Barta bounds for the even (1,2) level of charges 1 and 1 in a plane at R = 15

An electron in ℝ² has H = −½Δ − 1/r_A − 1/r_B in atomic units, with A and B fixed 15 apart. With ξ = (r_A+r_B)/15 and η = (r_B−r_A)/15, the even (1,2) state is f(ξ)g(η), where f has one node and g has 2 nodes. We enclose its energy E without any integral.

Bounds are rounded outwards (lower ones down, upper ones up). Gaps come from the printed bounds.

For E = −(2/225)p², 2r_Ar_B(H−E) acts on fg as the sum of
X = −(ξ²−1)∂² − ξ∂ + p²(ξ²−1) − 30ξ and Y = −(1−η²)∂² + η∂ + p²(1−η²).
X's second eigenvalue α and Y's third β grow with p and cancel at this level, so α + β ≥ 0 at some p proves E ≥ −(2/225)p². Barta's inequality, applied between the nodes, keeps them within the ranges of Xf/f and Yg/g for trial functions with the right numbers of nodes. These ratios have poles unless Xf and Yg vanish at the nodes.

From below, take p = 4.15, t = (ξ−1)/(ξ+1) in [0,1), and f = (ξ+1)^(3.12) e^(−4.15ξ)h(t). Then Xf/f has the term (8.3×3.62 − 30)ξ ≥ 0.046, and the rest is −27.456 − 8.1744t − [t(1−t)²h″ + (0.5 − 12.36t − 4.74t²)h′]/h. Put h = (t−0.041)exp(∫v dt) with v ≈ 0.1953, which makes Xf vanish at 0.041. That makes the rest
−15.3585 − 0.2935t + 0.6114t² − 0.0381t³,
whose turning and end values are −15.3585 at t = 0, −15.3943 at 0.25 and −15.0788 at 1. Adding the ξ term's 0.046, α ≥ −15.349.
Put g = (η+0.92)(η−0.92)exp(∫v dη) with v = ℓ + (η+0.92)(η−0.92)(−1.2η), where ℓ ≈ 2.6645η has the least degree that makes Yg vanish at −0.92 and 0.92. Then Yg/g = 17.2225 − 17.2225η² − (1−η²)(3.6802 + 9.9435η² − 8.8324η⁴ + 1.44η⁶) + η(3.6802η − 1.2η³) − (−2.3629 − 15.4579η² + 4.8η⁴), the last bracket coming from differentiating the factor (η+0.92)(η−0.92). That is
15.9053 − 4.3478η² + 12.7759η⁴ − 10.2724η⁶ + 1.44η⁸,
whose turning and end values are 15.9053 at η = 0, 15.4601 at ±0.48, 15.9532 at ±0.86 and 15.5010 at ±1. So β ≥ 15.460, α + β ≥ 0.111, and E ≥ −(2/225)(4.15)² ≥ −0.1531. Here and below, coefficients are shown rounded, but each step and value uses the exact ones.

From above, take p = 4.095, and f = (ξ+1)^(3.163) e^(−4.095ξ)h(t). Then Xf/f has the term (8.19×3.663 − 30)ξ ≤ −0.00003, and the rest is −27.4865 − 8.4231t − [t(1−t)²h″ + (0.5 − 12.054t − 4.826t²)h′]/h. Put h = (t−0.042)exp(∫v dt) with v ≈ 0.1917, which makes Xf vanish at 0.042. That makes the rest
−15.6776 − 0.5719t + 0.6154t² − 0.0368t³,
whose turning and end values are −15.6776 at t = 0, −15.8144 at 0.49 and −15.6708 at 1. Adding the ξ term's −0.00003, α ≤ −15.670.
Put g = (η+0.917)(η−0.917)exp(∫v dη) with v = ℓ + (η+0.917)(η−0.917)(−1.212η), where ℓ ≈ 2.5479η has the least degree that makes Yg vanish at −0.917 and 0.917. Then Yg/g = 16.7690 − 16.7690η² − (1−η²)(3.5670 + 9.0876η² − 8.6464η⁴ + 1.4689η⁶) + η(3.5670η − 1.212η³) − (−2.3784 − 15.0394η² + 4.848η⁴)
= 15.5805 − 3.6832η² + 11.6740η⁴ − 10.1154η⁶ + 1.4689η⁸,
whose turning and end values are 15.5805 at η = 0, 15.2308 at ±0.46, 15.6074 at ±0.83 and 14.9249 at ±1. So β ≤ 15.608, α + β ≤ −0.062, and E ≤ −(2/225)(4.095)² ≤ −0.1490.

At p = 4.15, α's floor −15.349 becomes −50.48 with the node 0.041 at 0.031 and −18.39 with the node 0.041 at 0.051. At p = 4.15, β's floor 15.460 becomes 9.33 with the node ±0.92 at ±0.87, 5.55 with the node ±0.92 at ±0.97 and 14.47 without the coefficient −1.2. Without (ξ+1)^(3.12), Xf/f would fall like −25.85ξ and give no bound.

Tuning p, the nodes and the polynomials in the two exponents, of the listed degrees in t and η, gives these bounds on E. It starts from a fit to the finite-difference results below. The slack is how far the floors lie under α and β at the true p.
degrees | lower | upper | gap/(−E) | slack under α, β | time
1, 2 | −0.158 | −0.145 | 8.6% | 0.006, 1 | 80 ms
1, 4 | −0.1523 | −0.1495 | 1.9% | 0.006, 0.2 | 80 ms
2, 6 | −0.15155 | −0.15102 | 0.35% | 0.0009, 0.05 | 70 ms
2, 8 | −0.15130 | −0.15117 | 0.086% | 0.0009, 0.008 | 70 ms
3, 10 | −0.151251 | −0.151228 | 0.015% | 3×10⁻⁶, 0.002 | 80 ms
4, 14 | −0.15124016 | −0.15123922 | 0.00062% | <10⁻⁶, 7×10⁻⁵ | 0.1 s
5, 18 | −0.151239769 | −0.151239731 | 2.5×10⁻⁵% | <10⁻⁶, 3×10⁻⁶ | 0.2 s

Finite differences, uncertified, give E ≈ −0.151240 and α = −β ≈ −15.51, with f vanishing at t ≈ 0.042 and g vanishing at η ≈ ±0.920.